Electrons at fillings 1/6, 3/10 and 3/7 of the n = 3 Landau level, above a metal gate

Spin-polarized electrons on the infinite plane are confined to the n = 3 Landau level, with ν particles per flux quantum. Lengths are in magnetic lengths ℓ, and energies in e²/ℓ. A metal plane at distance 6 gives each charge an opposite image. The pair potential is v(r) = 1/r − 1/√(r² + 144), with transform v̂(k) = 2π(1 − exp(−12k))/k. The level's form factor is F = 1 − (3/2)x + (3/8)x² − (1/48)x³, with x = k². We bound ε, the least interaction energy per particle less the uniform mean field, in this projected model.

Bounds are rounded outwards: lower ones and their terms down, and upper ones (the trial states' energies) up. Gaps and percentages come from the printed numbers.

The guiding centres Rⱼ have a structure factor s = ⟨|Σⱼ exp(ik·Rⱼ)|²⟩/N ≥ 0, averaged over angles and without the mean density's peak. Write x = k² and [f] = ∫s f exp(−x/2) dx. A particle has on average aₘ = 2ν − 2(−1)ᵐ + [Lₘ] ≥ 0 partners of relative angular momentum m, with Laguerre's Lₘ(x). The statistics make aₘ = 0 for even m. With U = (1 − (3/2)x + (3/8)x² − (1/48)x³)² v̂/(4π), ε = ε₀ + [U]/2, where ε₀ = −½∫U exp(−x/2) dx = −0.32001, rounded down. Since s ≥ 0, any W ≤ U has [W] ≤ [U]. A certificate is a W whose moment the constraints bound from below. Interval arithmetic proves each inequality for all x > 0.

Those are the pair constraints. For three-fermion operators O, ⟨O†O + OO†⟩ ≥ 0 gives matrix conditions on the same unknowns. T2 is for a pair with odd m and a hole with angular momentum j about it, up to some m + j. Its diagonal is aₘ/4 + [ψ] ≥ 1, where ψ = 2(i!/(i + l)!) xˡ Lᵢ⁽ˡ⁾(x)² exp(−x/2), i = min(m, j) and l = |m − j|. T1 is for three particles, up to some total angular momentum, and starts with 3a₁ + a₃ ≥ 16 − 16/(3ν).

ν = 1/6.
W = 0.0697L₀ + 0.0296L₂ + 0.0082L₃ + 0.0337L₄ + 0.0186L₅ + 0.0492L₆ + 0.0108L₇ = 0.2198 − 0.6824x + 1.4072x²/2 − 1.691x³/6 + 1.2427x⁴/24 − 0.5406x⁵/120 + 0.1248x⁶/720 − 0.0108x⁷/5040 ≤ U

x | 0.5 | 0.9 | 2 | 4 | 7 | 9.7 | 15
U | 0.0823 | 0.0020 | 0.1571 | 0.0278 | 0.5651 | 1.188 | 7.141
W | 0.0224 | 0.0015 | 0.1099 | 0.0277 | 0.4846 | 1.186 | 5.690

So [W] = 0.2892 − 0.4396ν + 0.0082a₃ + 0.0186a₅ + 0.0108a₇, and ε ≥ −0.32001 + 0.10796 = −0.21205.

ν = 3/10. Use T2 for m = 3 and j = 0, with ψ = (1/3)x³ exp(−x/2). The optimum with pair constraints alone violates it, with a₃/4 + [ψ] = 0.848.
W = 0.0507L₀ + 0.0281L₂ + 0.000975L₃ + 0.025L₄ + 0.0096L₅ + 0.0433L₆ + 0.0073L₇ + 0.0039ψ = 0.164975 − 0.518025x + 1.079825x²/2 − 1.318475x³/6 + 0.978x⁴/24 − 0.4227x⁵/120 + 0.0944x⁶/720 − 0.0073x⁷/5040 + 0.0039ψ ≤ U

x | 0.5 | 0.9 | 2 | 4.7 | 7 | 10.6 | 15
U | 0.0823 | 0.0020 | 0.1571 | 0.0012 | 0.5651 | 0.9010 | 7.141
W | 0.0160 | 0.0012 | 0.0819 | 0.0010 | 0.5055 | 0.8997 | 6.268

So [W] = 0.26235 − 0.32995ν + 0.0096a₅ + 0.0073a₇ + 0.0039(a₃/4 + [ψ] − 1), and ε ≥ −0.32001 + 0.08168 = −0.23833.

ν = 3/7. Use T2 for m = 5 and j = 4, with ψ = (2/5)x(5 − 10x + 5x² − (5/6)x³ + (1/24)x⁴)² exp(−x/2). The optimum with pair constraints alone violates it, with a₅/4 + [ψ] = 0.574.
W = 0.0449L₀ + 0.0276L₂ + 0.0214L₄ + 0.007275L₅ + 0.0404L₆ + 0.0049L₇ + 0.0075ψ = 0.146475 − 0.453875x + 0.93765x²/2 − 1.13785x³/6 + 0.835275x⁴/24 − 0.352575x⁵/120 + 0.0747x⁶/720 − 0.0049x⁷/5040 + 0.0075ψ ≤ U

x | 0.5 | 0.8 | 2 | 4.6 | 7 | 10.2 | 15
U | 0.0823 | 0.0005 | 0.1571 | 0.00001 | 0.5651 | 1.064 | 7.141
W | 0.0167 | −0.0003 | 0.0684 | −0.0003 | 0.5026 | 1.062 | 7.125

So [W] = 0.25175 − 0.29295ν + 0.0054a₅ + 0.0049a₇ + 0.0075(a₅/4 + [ψ] − 1), and ε ≥ −0.32001 + 0.06310 = −0.25691.

Upper bounds come from Hartree–Fock states. Uniform occupation gives νε₀, and each density wave adds its direct energy less its exchange.

State | ν = 1/6 | ν = 3/10 | ν = 3/7
uniform occupation | −0.0533 | −0.0960 | −0.1371
stripes | −0.1627 (period 7) | −0.2018 (period 7) | −0.2286 (period 7.2)
triangular Wigner crystal | −0.1739 | −0.1765 | −0.2101
triangular crystal of 2-particle bubbles | −0.1769 | −0.2021 | −0.2082
triangular crystal of 3-particle bubbles | −0.1353 | −0.2117 | −0.2247
triangular crystal of 4-particle bubbles | −0.0791 | −0.1970 | −0.2295
triangular crystal of 5-particle bubbles | – | −0.1696 | −0.2243

Optimized lower bounds follow, first from the pair constraints up to a given m, and last with one group of them left out.

Constraints | ν = 1/6 | ν = 3/10 | ν = 3/7 | Time
s ≥ 0 alone | −0.3201 | −0.3201 | −0.3201 | –
m ≤ 1 | −0.3201 | −0.3201 | −0.3201 | 0.04 s
m ≤ 3 | −0.3201 | −0.3201 | −0.3201 | 0.04 s
m ≤ 5 | −0.3201 | −0.3201 | −0.3201 | 0.04 s
m ≤ 7 | −0.2119 | −0.2385 | −0.2580 | 0.09 s
m ≤ 11 | −0.1992 | −0.2353 | −0.2576 | 0.09 s
m ≤ 15 | −0.1992 | −0.2351 | −0.2576 | 0.2 s
m ≤ 19 | −0.1991 | −0.2351 | −0.2576 | 0.1 s
pairs and T1 to 15 | −0.1991 | −0.2351 | −0.2491 | 0.3 s
pairs and T2 to 4 | −0.1991 | −0.2345 | −0.2576 | 0.2 s
pairs and T2 to 10 | −0.1989 | −0.2298 | −0.2481 | 0.5 s
pairs and T1 to 15 and T2 to 16 | −0.1985 | −0.2289 | −0.2459 | 1.5 s
m ≤ 19 without the statistics' zeros | −0.1991 | −0.2352 | −0.2576 | –
m ≤ 19 without aₘ ≥ 0 | −0.2329 | −0.2468 | −0.2603 | –

With gaps relative to the best trial state's gain over uniform occupation:
At ν = 1/6, −0.1985 ≤ ε ≤ −0.1769 (17%); T1 and T2 close 2.7% of the gap that pairs leave.
At ν = 3/10, −0.2289 ≤ ε ≤ −0.2117 (15%); T1 and T2 close 26% of the gap that pairs leave.
At ν = 3/7, −0.2459 ≤ ε ≤ −0.2295 (18%); T1 and T2 close 42% of the gap that pairs leave.

The first amplitudes at the relaxations' optima are uncertified, and 0 means under 0.0005.

m | 1 | 3 | 5 | 7
pseudopotential Vₘ | 0.247 | 0.211 | 0.189 | 0.153
ν = 1/6: aₘ with pair constraints | 0.34 | 0 | 0 | 0
with T1 and T2 | 0.32 | 0 | 0 | 0
in the best trial state | 1.00 | 0 | 0.005 | 0.03
ν = 3/10: aₘ with pair constraints | 1.73 | 0 | 0 | 0
with T1 and T2 | 1.44 | 0.36 | 0 | 0
in the best trial state | 1.50 | 0.54 | 0.23 | 0.62
ν = 3/7: aₘ with pair constraints | 2.00 | 1.31 | 0 | 0
with T1 and T2 | 1.85 | 1.13 | 0.77 | 0.47
in the best trial state | 1.84 | 1.15 | 1.10 | 1.25